Bosons at fillings 2/3, 2 and 10 of the lowest Landau level, with V₀ = 1, V₂ = 0.3 and V₄ = 0.1

Spinless bosons on the infinite plane are confined to the lowest Landau level, with ν particles per flux quantum. A pair with relative angular momentum m costs Vₘ, with V₀ = 1, V₂ = 0.3 and V₄ = 0.1, and all others zero. We bound e, the least energy per particle, in this projected model.

Bounds are rounded outwards: lower ones down, and upper ones (the trial states' energies) up. Gaps and percentages come from the printed numbers.

The guiding centres Rⱼ have a structure factor s = ⟨|Σⱼ exp(ik·Rⱼ)|²⟩/N ≥ 0, averaged over angles and without the mean density's peak. Write x = k² and [f] = ∫s f exp(−x/2) dx. A particle has on average aₘ = 2ν − 2(−1)ᵐ + [Lₘ] ≥ 0 partners of relative angular momentum m, with Laguerre's Lₘ(x). The statistics make aₘ = 0 for odd m. With U = L₀ + 0.3L₂ + 0.1L₄ = 7/5 − x + (9/20)x² − (1/15)x³ + (1/240)x⁴, e = ½ΣVₘaₘ = 1.4ν − 1.4 + [U]/2. Since s ≥ 0, any W ≤ U has [W] ≤ [U]. A certificate is a W whose moment the constraints bound from below. Interval arithmetic proves each inequality for all x > 0.

ν = 2/3.
W = −0.53L₁ − 0.13L₃ + 0.03L₄ = −0.63 + 0.8x − 0.21x²/2 + 0.01x³/6 + 0.03x⁴/24 ≤ U

x | 0.5 | 1 | 2 | 3 | 4 | 9 | 15
U | 1.004 | 0.788 | 0.733 | 0.988 | 1.400 | 7.588 | 73.59
W | −0.256 | 0.068 | 0.583 | 0.971 | 1.317 | 7.481 | 56.65

So [W] = 1.38 + 1.26ν + 0.03a₄, and e ≥ −7/15 + 1.11 = 193/300.

ν = 2. Use the same certificate.

So [W] = 1.38 + 1.26ν + 0.03a₄, and e ≥ 1.4 + 1.95 = 3.35.

ν = 10.
W = −0.5L₁ − 0.1L₃ = −0.6 + 0.8x − 0.3x²/2 + 0.1x³/6 ≤ U

x | 0.5 | 1 | 2 | 3.1 | 4 | 7.9 | 10 | 15
U | 1.004 | 0.788 | 0.733 | 1.023 | 1.400 | 4.944 | 11.40 | 73.59
W | −0.235 | 0.067 | 0.533 | 0.935 | 1.267 | 4.576 | 9.067 | 33.90

So [W] = 1.2 + 1.2ν, and e ≥ 12.6 + 6.6 = 19.2.

From above, a condensate with one vortex in each cell of area 2π has e = νΣU(G²) exp(−G²/2), over all reciprocal vectors. The triangular lattice's first shells, of six each, have G² = 4π/√3 times 1, 3 and 4, where U = 3.917, 440.5 and 1677. The table sums all shells, unrounded. Laughlin's 1/p state has aₘ = 0 for m < p, so its energy is at most the largest that the constraints then allow.

State | ν = 2/3 | ν = 2 | ν = 10
triangular vortex lattice | 1.39 | 4.16 | 20.80
square vortex lattice | 1.43 | 4.29 | 21.42
domains of Laughlin's 1/2 and a vortex lattice | 1.38 (lattice at ν = 3/4) | 4.55 (lattice at ν = 9/4) | –

Optimized lower bounds follow, first from the pair constraints up to a given m, and last with one group of them left out.

Constraints | ν = 2/3 | ν = 2 | ν = 10 | Time
m ≤ 4 | 0.66 | 3.38 | 19.74 | 0.04 s
m ≤ 5 | 0.66 | 3.38 | 19.74 | 0.03 s
m ≤ 7 | 0.72 | 3.49 | 20.12 | 0.04 s
m ≤ 11 | 0.73 | 3.49 | 20.12 | 0.05 s
m ≤ 15 | 0.73 | 3.49 | 20.13 | 0.07 s
m ≤ 19 | 0.73 | 3.49 | 20.13 | 0.07 s
m ≤ 19 without the statistics' zeros | 0 | 1.39 | 12.59 | –
m ≤ 19 without aₘ ≥ 0 | 0.66 | 3.43 | 20.07 | –

With gaps relative to the best trial energy:
At ν = 2/3, 0.73 ≤ e ≤ 1.38 (47%).
At ν = 2, 3.49 ≤ e ≤ 4.16 (16%).
At ν = 10, 20.13 ≤ e ≤ 20.80 (3.2%).

The first amplitudes at the relaxations' optima are uncertified, and 0 means under 0.0005.

m | 0 | 2 | 4 | 6
ν = 2/3: aₘ with pair constraints | 0.18 | 4.35 | 0 | 7.35
ν = 2: aₘ with pair constraints | 3.33 | 12.23 | 0 | 20.97
in the best trial state | 4.64 | 12.26 | 0 | 17.14
ν = 10: aₘ with pair constraints | 21.88 | 61.27 | 0 | 89.98
in the best trial state | 23.19 | 61.31 | 0 | 85.71